Density-matrix bounds for singlet YF as its bond stretches, (8e, 9o)

The bond length is set to r = 1.6, 1.94, 2.3, 2.8, 3.3, 3.9 and 4.9 Å. At each point H is the Coulomb Hamiltonian of 8 electrons in the 9 natural orbitals of a ¹A₁ CASSCF/def2-TZVP (core potential on Y) solution, with 6 inner orbitals (4 a₁, 1 b₁, 1 b₂) kept full. This finite model is defined by its integrals in double precision, and its lower bounds say nothing about the continuum.

Orbitals at 1.94 Å (C2v labels; outer means beyond the valence shells):
1 (a₁): F 2pσ
2 (b₁), 3 (b₂): F 2pπ
4 (a₁): Y 5sσ
5 (a₁): partly outer σ
6 (a₂): Y 4dδ
7 (b₁), 8 (b₂): outer F pπ
9 (a₁): outer F pσ

E(r) is H's lowest singlet eigenvalue, in millihartree (mEh) from −137.415 hartree. The correlation energy will mean its depth below the restricted Hartree–Fock solution of H that is reached from Φ, the closed-shell determinant of these orbitals with most weight in that state. How do the lower bounds hold up along this path, and do MP2 or coupled cluster fall below them?

Energy bounds are rounded outwards (lower ones down, upper ones up), and MP2, CCSD and CCSD(T) energies towards E. The bounds' gaps, and the percentages that follow, come from the printed numbers.

⟨H⟩ is linear in the one- and two-electron density matrices (the moments), so its minimum under conditions that every state obeys is a lower bound, here certified in interval arithmetic. The minimizing moments are called the optimum. With annihilators a, occupations n = a†a and their total N, ⟨B†B⟩ ≥ 0 for any linear combination B of monomials aa (D), a†a† (Q) or a†a (G). For aaa (T1) or a†aa (T2), the three-electron terms cancel in ⟨B†B + BB†⟩ ≥ 0. The moments are spin-invariant, and obey the sum rules ⟨X(N − 8)⟩ = ⟨XS_z⟩ = 0 for X = 1 or a†a.

Full CI gives the trial state Ψ (¹A₁), which is numerically exact, so the gaps below are the lower bounds' own slack.
r | natural occupations | weight of Φ | correlation energy | E ≤
1.6 Å | 1.98 1.98 1.98 1.93 0.04 0.03 0.02 0.02 0.01 | 0.94 | 111 | −18.294
1.94 Å | 1.98 1.98 1.98 1.91 0.05 0.04 0.02 0.02 0.02 | 0.93 | 116 | −116.679
2.3 Å | 1.98 1.98 1.98 1.89 0.06 0.04 0.02 0.02 0.02 | 0.92 | 121 | −91.550
2.8 Å | 1.98 1.98 1.97 1.88 0.07 0.05 0.03 0.02 0.02 | 0.91 | 124 | −26.702
3.3 Å | 1.98 1.98 1.97 1.87 0.07 0.06 0.03 0.02 0.02 | 0.91 | 124 | 26.989
3.9 Å | 1.98 1.98 1.97 1.87 0.06 0.06 0.03 0.02 0.02 | 0.91 | 122 | 72.786
4.9 Å | 1.98 1.98 1.98 1.88 0.06 0.06 0.02 0.02 0.02 | 0.91 | 119 | 118.370

Lower bounds, with each gap as a share of the correlation energy:
r | DQ | DQG | DQG+T1 | DQG+T1+T2
1.6 Å | −726 (638%) | −21.85 (3.2%) | −20.021 (1.6%) | −18.514 (0.20%)
1.94 Å | −1051 (805%) | −120.34 (3.2%) | −118.457 (1.5%) | −116.939 (0.22%)
2.3 Å | −1346 (1037%) | −95.59 (3.3%) | −93.382 (1.5%) | −91.846 (0.24%)
2.8 Å | −1583 (1255%) | −31.62 (4.0%) | −28.580 (1.5%) | −27.018 (0.25%)
3.3 Å | −1720 (1409%) | 20.72 (5.1%) | 25.033 (1.6%) | 26.673 (0.25%)
3.9 Å | −1775 (1515%) | 62.83 (8.2%) | 70.73 (1.7%) | 72.422 (0.30%)
4.9 Å | −1775 (1591%) | 93.5 (21%) | 116.24 (1.8%) | 117.756 (0.52%)
mean seconds | 0.1 | 0.2 | 0.6 | 5.0

Next is the DQG optimum, uncertified. An eigenvalue is the least value of a condition's mean square over B with coefficients of norm 1 (– if above −10⁻⁵).
r | DQG gap | largest difference from Ψ's occupations | T1 eigenvalue | T2 eigenvalue | gap closed by T1
1.6 Å | 3.556 | 0.0066 | −0.0038 | −0.0082 | 51%
1.94 Å | 3.661 | 0.0061 | −0.0032 | −0.010 | 51%
2.3 Å | 4.04 | 0.0074 | −0.0031 | −0.011 | 55%
2.8 Å | 4.918 | 0.012 | −0.0042 | −0.014 | 62%
3.3 Å | 6.269 | 0.024 | −0.0066 | −0.021 | 69%
3.9 Å | 9.956 | 0.12 | −0.021 | −0.023 | 79%
4.9 Å | 24.87 | 0.33 | −0.043 | −0.029 | 91%

At 1.94 Å, Ψ has the leading weights |222200000⟩ 0.927, |222020000⟩ 0.025, |222002000⟩ 0.017 (digits are occupations of that point's natural orbitals, in order). The DQG optimum violates T1, for example on orbitals 4 [Y 5sσ], 5 [partly outer σ] and 6 [Y 4dδ]. For B = a₆↑a₅↑a₄↓ (braces are anticommutators), {B†, B} = n₄↓n₅↑n₆↑ + (1−n₄↓)(1−n₅↑)(1−n₆↑) = 1 − n₄↓ − n₅↑ − n₆↑ + n₄↓n₅↑ + n₄↓n₆↑ + n₅↑n₆↑ has the mean 0.0003 in Ψ, but −0.0013 in that optimum. Alone, this inequality gives E ≥ −120.23, closing 3.0% of the gap.

That optimum also violates T2, for example on orbitals 1 [F 2pσ], 4 [Y 5sσ], 5 [partly outer σ] and 9 [outer F pσ]. Take B₁ = a†₄↑a₅↑a₁↑ and B₂ = a†₄↑a₉↑a₁↑.
rounded mean of | Ψ | DQG
{B₁†, B₁} = n₁↑(1−n₄↑)n₅↑ + (1−n₁↑)n₄↑(1−n₅↑) = n₄↑ − n₁↑n₄↑ + n₁↑n₅↑ − n₄↑n₅↑ | 0.0344 | 0.0305
{B₂†, B₂} = n₁↑(1−n₄↑)n₉↑ + (1−n₁↑)n₄↑(1−n₉↑) | 0.0014 | −0.0003
{B₁†, B₂} = [n₁↑(1−n₄↑) − (1−n₁↑)n₄↑]a†₅↑a₉↑ = (n₁↑ − n₄↑)a†₅↑a₉↑ | 0.0050 | 0.0055
The last column's −0.0003 for B₂ is already impossible, and the cross term makes it worse. For B = B₁ − 4B₂, ⟨B†B + BB†⟩ = 0.0305 − 16×0.0003 − 8×0.0055 = −0.0183, against 0.0168 in Ψ. Alone, this 2×2 block gains next to nothing.

At 4.9 Å, where the DQG gap is largest in mEh, Ψ has the leading weights |222200000⟩ 0.912, |222020000⟩ 0.031, |222002000⟩ 0.027. The DQG optimum violates T2, for example on orbitals 3 [F 2pσ], 5 [Y 4dδ] and 7 [outer F pσ]. For B = a†₅↓a₇↑a₃↑, {B†, B} = n₃↑(1−n₅↓)n₇↑ + (1−n₃↑)n₅↓(1−n₇↑) = n₅↓ − n₃↑n₅↓ + n₃↑n₇↑ − n₅↓n₇↑ has the mean 0.001 in Ψ, but −0.015 in that optimum. Alone, this inequality gives E ≥ 94.6, closing 4.4% of the gap.

That optimum also violates T1, for example on orbitals 4 [Y 5sσ] and 5 [Y 4dδ]. For B = a₅↓a₅↑a₄↑, {B†, B} = n₄↑n₅↑n₅↓ + (1−n₄↑)(1−n₅↑)(1−n₅↓) = 1 − n₄↑ − n₅↑ − n₅↓ + n₄↑n₅↑ + n₄↑n₅↓ + n₅↑n₅↓ has the mean 0.028 in Ψ, but −0.028 in that optimum. Alone, this inequality gives E ≥ 94.5, closing 4.0% of the gap.

MP2, CCSD (iterated from the CISD amplitudes) and CCSD(T) are floating-point values for the same H, on the restricted Hartree–Fock solution that Φ relaxes to.
r | HOMO–LUMO gap (hartree) | MP2 | CCSD | CCSD(T)
1.6 Å | 0.29 | −16.66 | −17.65 | −17.92
1.94 Å | 0.29 | −113.8 | −116.01 | −116.23
2.3 Å | 0.28 | −88.1 | −90.78 | −91.04
2.8 Å | 0.29 | −23.2 | −25.82 | −26.15
3.3 Å | 0.29 | 30.6 | 27.88 | 27.54
3.9 Å | 0.28 | 76.6 | 73.58 | 73.32
4.9 Å | 0.26 | 122.8 | 119.00 | 118.86
All the values shown lie above the upper bounds, and so above E.

One point's lower bound and another's upper bound enclose E(4.9 Å) − E(1.94 Å), which the trial energies put at 235.049.
conditions | at least | at most | width over that
DQG | 93.5 − (−116.679) = 210.179 | 118.370 − (−120.34) = 238.71 | 12%
DQG+T1 | 116.24 − (−116.679) = 232.919 | 118.370 − (−118.457) = 236.827 | 1.7%
DQG+T1+T2 | 117.756 − (−116.679) = 234.435 | 118.370 − (−116.939) = 235.309 | 0.37%
DQG proves that 1.94 Å is the lowest of these points in this orbital space, whereas DQ cannot rule out 1.6 Å, 2.3 Å, 2.8 Å, 3.3 Å, 3.9 Å or 4.9 Å.